A spin-7 Bose gas with collision energies 6, 9, 2, 8, 5, 0, 7, 1: bounds for all particle numbers

N bosons of spin f = 7 share one spatial mode, so each has 15 states. With n_F the number of pairs of total spin F = 0, 2, 4, 6, 8, 10, 12, 14,
H = 6 n₀ + 9 n₂ + 2 n₄ + 8 n₆ + 5 n₈ + 7 n₁₂ + n₁₄.
Bound the ground-state energy E_N for every N, and the energy per pair e = lim 2E_N/N².

After allowing for any numerical error, bounds are rounded outwards (lower ones down, upper ones up), and the certificate's constant and x_F terms down. Gaps and percentages come from the printed numbers.

The energy per pair is linear in the fractions x_F of pairs with each F, and any condensate bounds it from above. In one Zeeman state the x_F are squared Clebsch–Gordan coefficients, and the energies are about 1 for |7⟩, 3.889 for |6⟩, 2.163 for |5⟩, 3.082 for |4⟩, 3.987 for |3⟩, 3.299 for |2⟩, 4.027 for |1⟩ and 3.959 for |0⟩. The lowest has x = (0, 0, 0, 0, 0, 0, 0, 1). Among all superpositions of two Zeeman states, the following have the two lowest interior minima. The state √p |6⟩ + √(1 − p) |4⟩ has at most (35/9) p² + 3.0819 (1 − p)² + (1834/1725) p(1 − p), which is at most 1.981 at p = 0.432. The state √p |6⟩ + √(1 − p) |3⟩ has at most (35/9) p² + 3.9873 (1 − p)² + (3577/1035) p(1 − p), which is at most 2.833 at p = 0.511. A search over all 15 amplitudes finds nothing below the best of these, so e ≤ 1.000, with x ≈ (0, 0, 0, 0, 0, 0, 0, 1.000).

For k = 1, …, 14, the rank-k multipole's square, N + 2 Σ R_k(F) n_F with the 6j symbol R_k(F) = 15{7 7 F; 7 7 k}, isn't negative. So G_k = Σ R_k(F) x_F ≥ −1/(N − 1), which tends to 0. Minimizing over the x_F under such conditions bounds e from below. Start from e ≥ 0 at x₁₀ = 1, and each time impose the violated one that gains most. Bounds come from the unrounded minima.
1. G₆ = (369512 x₀ + 29051 x₂ − 159158 x₄ + 70665 x₆ + 62700 x₈ − 123101 x₁₀ + 147862 x₁₂ + 20449 x₁₄)/369512 is −0.333 there. Imposing G₆ ≥ 0 gives e ≥ 0.857, at x₁₀ ≈ 0.1425 and x₁₄ ≈ 0.8575. In its place, G₇ (which was −0.18) would give 0.799, G₂ (which was −0.51) would give 0.430 and G₁ (which was −0.018) would give 0.020.
2. G₇ = (−8398 x₀ + 1121 x₂ + 2297 x₄ − 3027 x₆ + 2193 x₈ − 1531 x₁₀ + 2977 x₁₂ + 169 x₁₄)/8398 is −0.0087 there. Imposing G₇ ≥ 0 gives e ≥ 0.896, at x₄ ≈ 0.017, x₁₀ ≈ 0.121 and x₁₄ ≈ 0.862.
All 14 now hold. As Σ x_F = 1,
6 x₀ + 9 x₂ + 2 x₄ + 8 x₆ + 5 x₈ + 7 x₁₂ + x₁₄ ≥ 0.8957 + 0.259 G₆ + 4.44 G₇ + 9.2853 x₀ + 7.4912 x₂ + 8.6551 x₆ + 2.9009 x₈ + 4.4267 x₁₂,
so for every N, 0.8957 N(N − 1) − 4.699 N ≤ 2E_N ≤ N(N − 1). This certificate is rounded. The unrounded one, which isn't printed, proves the stronger 0.896.

Unrounded, the best condensate has, for k ≤ 8, G₁ ≈ 0.88, G₂ ≈ 0.67, G₃ ≈ 0.45, G₄ ≈ 0.26, G₅ ≈ 0.13, G₆ ≈ 0.055, G₇ ≈ 0.020, G₈ ≈ 0.0061. Its excess of 0.1043 over 0.8957 comes from the certificate's terms (multiplier times value in the unrounded state), led by 4.44·0.0201 for G₇ (86%) and 0.259·0.0553 for G₆ (14%).

Any q of the bosons have at least the q-particle ground energy, so that energy per pair also bounds e. It can be taken for the plain H, or after subtracting the best multiples of the G_k.
q | levels | e ≥, plain | e ≥, with G_k | gap | time
2 | 8 | 0.000 | 0.896 | 3.6% | 6 ms
3 | 32 | 0.987 | 0.996 | 0.14% | 50 ms
4 | 126 | 0.999 | 0.999 | 0.035% | 80 ms
Gaps are shares of 77/20 − 1.000, the gain over the mean pair energy. So 0.999 ≤ e ≤ 1.000, with the lower bound from the row q = 4, whose own certificate isn't printed.

At finite N, the bounds on E_N are:
N | ≥ (same certificate) | ≥ (linear program at this N) | ≤ (diagonalization) | ≤ (condensate)
4 | −4.1 | 0.8 | 6.0 | 6.0
5 | −2.8 | 2.1 | 10.0 | 10.0
6 | −0.7 | 5.1 | 15.0 | 15.0
8 | 6.2 | 13.7 | 28.0 | 28.0